Bounds on B₃¹³⁺ (isosceles triangle with apex angle 90°, R = 1 bohr) carried over from other molecules

Two electrons move in the continuum around fixed nuclei: B(1) and B(3) are each a distance R from B(2), at an angle of 90°, where R = 1. In atomic units Ĥ = h₁ + h₂ + 1/r₁₂, with h = −∇²/2 − 5/r_B(1) − 5/r_B(2) − 5/r_B(3). Energies omit the nuclear repulsion, 2·25/1 + 25/1.4142 ≈ 67.678. The point group is C2v, with B(1) at (0, 0.71, −0.24), B(2) at (0, 0, 0.47) and B(3) at (0, −0.71, −0.24). How well do certified results for other charges and sizes bound the energy E of its lowest singlet and triplet, with no new integral?

Bounds are rounded outwards (lower ones down, upper ones up), with L/κ and its weighted sum rounded down and the cost of missing charge up. Percentages come from the printed numbers.

Let another molecule have the certified lower bound L, and fit on some of these centres when enlarged κ times. Scaling gives κT − ΣZ/r + 1/r₁₂ ≥ L/κ with its charges Z, where T is the kinetic energy. Averaging over equivalent placings shares those charges out. From a library of solved molecules of comparable charge and size, a linear program picks some, with weights w that use no more repulsion than Ĥ has (Σw ≤ 1), and leave a share t = 1 − Σwκ ≥ 0 of T. If charges totalling z are missing once w is rounded down, they and tT are bounded like a hydrogenic atom, which costs z²/t for singlets and 5z²/(8t) for triplets. Then E is at least Σ wL/κ less that cost. Each row names a molecule, its charges and the centres that it is put on, and κ is the first two centres' distance here over that in the molecule (rounded up if irrational).

singlets of diatomics | L | κ | Z at B(1) | Z at B(2) | L/κ | w
Ne₂¹⁸⁺ (10, 10) on B(1), B(2) | −123.882 | 1/0.8 = 1.25 | 5 | 10 | −99.106 | 0.387
B₂⁸⁺ (5, 5) on B(1), B(3) | −29.508 | 1.414214/2 ≈ 0.70711 | 5 | 0 | −41.731 | 0.425
C₂¹⁰⁺ (6, 6) on B(1), B(3) | −43.354 | 1.414214/1.5 ≈ 0.94281 | 6 | 0 | −45.984 | 0.062
F₂¹⁶⁺ (9, 9) on B(1), B(2) | −102.462 | 1/0.8 = 1.25 | 4.5 | 9 | −81.970 | 0.124
weighted sum |  | 0.99772597 | 4.99 | 4.986 | −69.1050 | 0.998

With z = 2·0.01 + 0.014 and t = 0.00227403, E ≥ −69.1050 − 0.5084 = −69.6134.

singlets of up to three centres | L | κ | Z at B(1) | Z at B(2) | L/κ | w
Be₃¹⁰⁺ (4, 4, 4) on B(1), B(2), B(3) | −27.909 | 1/1.25 = 0.8 | 4 | 4 | −34.887 | 0.5
C₃¹⁶⁺ (6, 6, 6) on B(1), B(2), B(3) | −86.689 | 1/0.5 = 2 | 6 | 6 | −43.345 | 0.1
C₃¹⁶⁺ (6, 6, 6) on B(1), B(2), B(3) | −58.125 | 1/1 = 1 | 6 | 6 | −58.125 | 0.4
weighted sum |  | 1 | 5 | 5 | −45.0280 | 1

No charge is missing, so E ≥ −45.0280. From above, the library's best singlet trial function for this shape, that of Be₃¹⁰⁺ (4, 4, 4) on B(1), B(2), B(3), with κ = 0.8, has T ≤ 13.039, 1/r₁₂ ≤ 1.142 and Σ1/r ≥ 2.856 at B(1)/B(3) and 4.808 at B(2), so E ≤ 13.039/0.8² + (1.142 − 10·2.856 − 5·4.808)/0.8 ≤ −43.949.

triplets of diatomics | L | κ | Z at B(1) | Z at B(2) | L/κ | w
NeF¹⁷⁺ (10, 9) on B(2), B(1) | −113.108 | 1/0.8 = 1.25 | 4.5 | 10 | −90.487 | 0.221
C₂¹⁰⁺ (6, 6) on B(1), B(2) | −44.837 | 1/1.25 = 0.8 | 3 | 6 | −56.047 | 0.165
N₂¹²⁺ (7, 7) on B(1), B(3) | −57.681 | 1.414214/1.5 ≈ 0.94281 | 7 | 0 | −61.180 | 0.388
ON¹³⁺ (8, 7) on B(2), B(1) | −70.569 | 1/1 = 1 | 3.5 | 8 | −70.569 | 0.224
weighted sum |  | 0.99806028 | 4.9895 | 4.992 | −68.7907 | 0.998

With z = 2·0.0105 + 0.008 and t = 0.00193972, E ≥ −68.7907 − 0.2710 = −69.0617.

triplets of up to three centres | L | κ | Z at B(1) | Z at B(2) | L/κ | w
Be₃¹⁰⁺ (4, 4, 4) on B(1), B(2), B(3) | −27.379 | 1/1.25 = 0.8 | 4 | 4 | −34.224 | 0.5
C₃¹⁶⁺ (6, 6, 6) on B(1), B(2), B(3) | −79.939 | 1/0.5 = 2 | 6 | 6 | −39.970 | 0.1
C₃¹⁶⁺ (6, 6, 6) on B(1), B(2), B(3) | −57.552 | 1/1 = 1 | 6 | 6 | −57.552 | 0.4
weighted sum |  | 1 | 5 | 5 | −44.1298 | 1

No charge is missing, so E ≥ −44.1298. From above, the library's best triplet trial function for this shape, that of Be₃¹⁰⁺ (4, 4, 4) on B(1), B(2), B(3), with κ = 0.8, has T ≤ 15.111, 1/r₁₂ ≤ 0.775 and Σ1/r ≥ 3.452 at B(1)/B(3) and 3.910 at B(2), so E ≤ 15.111/0.8² + (0.775 − 10·3.452 − 5·3.910)/0.8 ≤ −43.007.

Solving this system directly shows the losses. In brackets is each bound's distance from the direct upper bound, relative to the ionization energy (the ion's ground energy, from a separate trial function, less this level's upper bound: −22.961 + 43.977 = 21.016 for ¹A₁, −22.961 + 43.021 = 20.060 for ³B₂):

spin | direct enclosure | direct, without electron repulsion | carried lower bounds | carried upper bound
singlet | [−43.978466, −43.977615] | −45.968 (9.5%) | −69.6134 (122%), −45.0280 (5.0%) | −43.949 (0.14%)
triplet | [−43.021858, −43.021430] | −44.085 (5.3%) | −69.0617 (130%), −44.1298 (5.5%) | −43.007 (0.072%)